Matching powers in a factorization for a decic potential in two dimensions

(a) A particle in two dimensions has H = −∇² + V with V = r¹⁰ + 3r⁸ + 5r⁶/4 − 19r⁴/2 − 33r²/4 (ħ²/2m = 1). E₀ is its lowest energy with angular momentum ℓ = 1. Choose the factorization so as to cancel as much of V as possible. Does it give E₀ exactly?
(b) As in (a), with V = r¹⁰ + 3r⁸ − 7r⁶/4 − 14r⁴ − 9r²/2.
(c) As in (a), with V = r¹⁰ + 3r⁸ − 15r⁶/4 − 17r⁴ + r²/2.

Bounds are rounded outwards (lower ones down, upper ones up). Gaps and percentages come from the rounded numbers as printed.

(a) Writing ψ = re^(iθ)f(r) makes f a radial function in 4 dimensions, with ∇²f = f″ + 3f′/r and weight r³.

For real W(r), integrating ‖f′ + Wf‖² by parts gives H = A†A + U, with A = d/dr + W and U = V + div W − W², where div W = W′ + 3W/r (it is enough to treat f that vanish near r = 0). As A†A ≥ 0, E₀ ≥ inf U, and a number lies under U if the difference can be written with no negative term. Take W = ar⁵ + br³ + kr, and cancel the coefficients in U of
  r¹⁰: 1 − a² = 0, take a = 1
  r⁸: 3 − 2ab = 3 − 2b = 0, so b = 3/2
  r⁶: −2ak − b² + 5/4 = −2k − 1 = 0, so k = −1/2

With W = r⁵ + 3r³/2 − r/2,
  div W = 8r⁴ + 9r² − 2 and W² = r¹⁰ + 3r⁸ + 5r⁶/4 − 3r⁴/2 + r²/4
  U = r²/2 − 2
  U + 2 = r²/2 ≥ 0
so E₀ ≥ −2, though not with equality, as U isn't constant.

Upper bound. The mean energy of any trial state is at least E₀. The state f = e^(−ar²/2) has ⟨rⁿ⁺²⟩/⟨rⁿ⟩ = (n + 4)/(2a), and kinetic energy 2a. So ⟨H⟩ = 2a + 720/a⁵ + 360/a⁴ + 30/a³ − 57/a² − 33/(2a), which has a minimum near a = 3.38, and a = 3 gives E₀ ≤ 6 + 80/27 + 40/9 + 10/9 − 19/3 − 11/2 = 145/54 < 2.69.

A more flexible state does better. Take f = (1 + 15r²)φ with φ = e^(−5r²/2), so that f′/φ = 25r − 75r³. Averaging over the normalized φ², ⟨rⁿ⁺²⟩/⟨rⁿ⟩ = (n + 4)/10, so ⟨r²⟩ = 2/5, ⟨r⁴⟩ = 6/25, ⟨r⁶⟩ = 24/125, ⟨r⁸⟩ = 24/125, ⟨r¹⁰⟩ = 144/625, ⟨r¹²⟩ = 1008/3125 and ⟨r¹⁴⟩ = 8064/15625. Then
  norm = ⟨225r⁴ + 30r² + 1⟩ = 54 + 12 + 1 = 67
  kinetic = ⟨5625r⁶ − 3750r⁴ + 625r²⟩ = 1080 − 900 + 250 = 430
  potential = ⟨225r¹⁴ + 705r¹² + 1489r¹⁰/4 − 2097r⁸ − 2140r⁶ − 257r⁴ − 33r²/4⟩ = 72576/625 + 142128/625 + 53604/625 − 50328/125 − 10272/25 − 1542/25 − 33/10 = −561489/1250
and E₀ ≤ (430 − 561489/1250)/67 < −0.28.

So −2.00 ≤ E₀ ≤ −0.28, a gap of 15% of the height above the bottom of the well (11.3). Numerically (uncertified) E₀ ≈ −1.571. On the same scale the lower bound misses it by 3.8%, and the upper bounds 2.69 and −0.28 by 38% and 11%.

(b) Take W = ar⁵ + br³ + kr, and cancel the coefficients in U of
  r¹⁰: 1 − a² = 0, take a = 1
  r⁸: 3 − 2ab = 3 − 2b = 0, so b = 3/2
  r⁶: −2ak − b² − 7/4 = −2k − 4 = 0, so k = −2

With W = r⁵ + 3r³/2 − 2r,
  div W = 8r⁴ + 9r² − 8 and W² = r¹⁰ + 3r⁸ − 7r⁶/4 − 6r⁴ + 4r²
  U = r²/2 − 8
  U + 8 = r²/2 ≥ 0
so E₀ ≥ −8, though not with equality, as U isn't constant.

Upper bound. Take f = φ = r⁵ e^(−3r²), so that f′/φ = 5/r − 6r. Averaging over the normalized φ², ⟨rⁿ⁺²⟩/⟨rⁿ⟩ = (n + 14)/12, so ⟨1/r²⟩ = 1, ⟨r²⟩ = 7/6, ⟨r⁴⟩ = 14/9, ⟨r⁶⟩ = 7/3, ⟨r⁸⟩ = 35/9 and ⟨r¹⁰⟩ = 385/54. Then
  kinetic = ⟨36r² − 60 + 25/r²⟩ = 42 − 60 + 25 = 7
  potential = ⟨r¹⁰ + 3r⁸ − 7r⁶/4 − 14r⁴ − 9r²/2⟩ = 385/54 + 35/3 − 49/12 − 196/9 − 21/4 = −665/54
and E₀ ≤ 7 − 665/54 = −287/54 < −5.31.

So −8.00 ≤ E₀ ≤ −5.31, a gap of 19% of the height above the bottom of the well (14.2). Numerically (uncertified) E₀ ≈ −7.440. On the same scale the lower bound misses it by 3.9%, and the upper by 15%.

(c) Take W = ar⁵ + br³ + kr, and cancel the coefficients in U of
  r¹⁰: 1 − a² = 0, take a = 1
  r⁸: 3 − 2ab = 3 − 2b = 0, so b = 3/2
  r⁶: −2ak − b² − 15/4 = −2k − 6 = 0, so k = −3

With W = r⁵ + 3r³/2 − 3r,
  div W = 8r⁴ + 9r² − 12 and W² = r¹⁰ + 3r⁸ − 15r⁶/4 − 9r⁴ + 9r²
  U = r²/2 − 12
  U + 12 = r²/2 ≥ 0
so E₀ ≥ −12, though not with equality, as U isn't constant.

It pays to cancel less. For W = 17r⁴/6 − 23r²/12 − 4r/3,
  div W = 119r³/6 − 115r/12 − 16/3 and W² = 289r⁸/36 − 391r⁶/36 − 68r⁵/9 + 529r⁴/144 + 46r³/9 + 16r²/9
  U = r¹⁰ − 181r⁸/36 + 64r⁶/9 + 68r⁵/9 − 2977r⁴/144 + 265r³/18 − 23r²/18 − 115r/12 − 16/3
  U + 185/16 = (r − 1)²[(r − 4/3)²(r⁶ + 14r⁵/3 + 311r⁴/36 + 469r³/54 + 1565r²/324 + 1241r/243 + 31067/11664) + 6001r/17496 + 11041/104976] + (8/9)(r − 5/4)² ≥ 0
so E₀ ≥ −185/16 > −11.57.

Upper bound. Take f = φ = r⁹ e^(−4r²), so that f′/φ = 9/r − 8r. Averaging over the normalized φ², ⟨rⁿ⁺²⟩/⟨rⁿ⟩ = (n + 22)/16, so ⟨1/r²⟩ = 4/5, ⟨r²⟩ = 11/8, ⟨r⁴⟩ = 33/16, ⟨r⁶⟩ = 429/128, ⟨r⁸⟩ = 3003/512 and ⟨r¹⁰⟩ = 45045/4096. Then
  kinetic = ⟨64r² − 144 + 81/r²⟩ = 88 − 144 + 324/5 = 44/5
  potential = ⟨r¹⁰ + 3r⁸ − 15r⁶/4 − 17r⁴ + r²/2⟩ = 45045/4096 + 9009/512 − 6435/512 − 561/16 + 11/16 = −75163/4096
and E₀ ≤ 44/5 − 75163/4096 < −9.55.

So −11.57 ≤ E₀ ≤ −9.55, a gap of 12% of the height above the bottom of the well (16.6). Numerically (uncertified) E₀ ≈ −11.343. On the same scale the lower bounds −12.00 and −11.57 miss it by 4.0% and 1.4%, and the upper by 11%.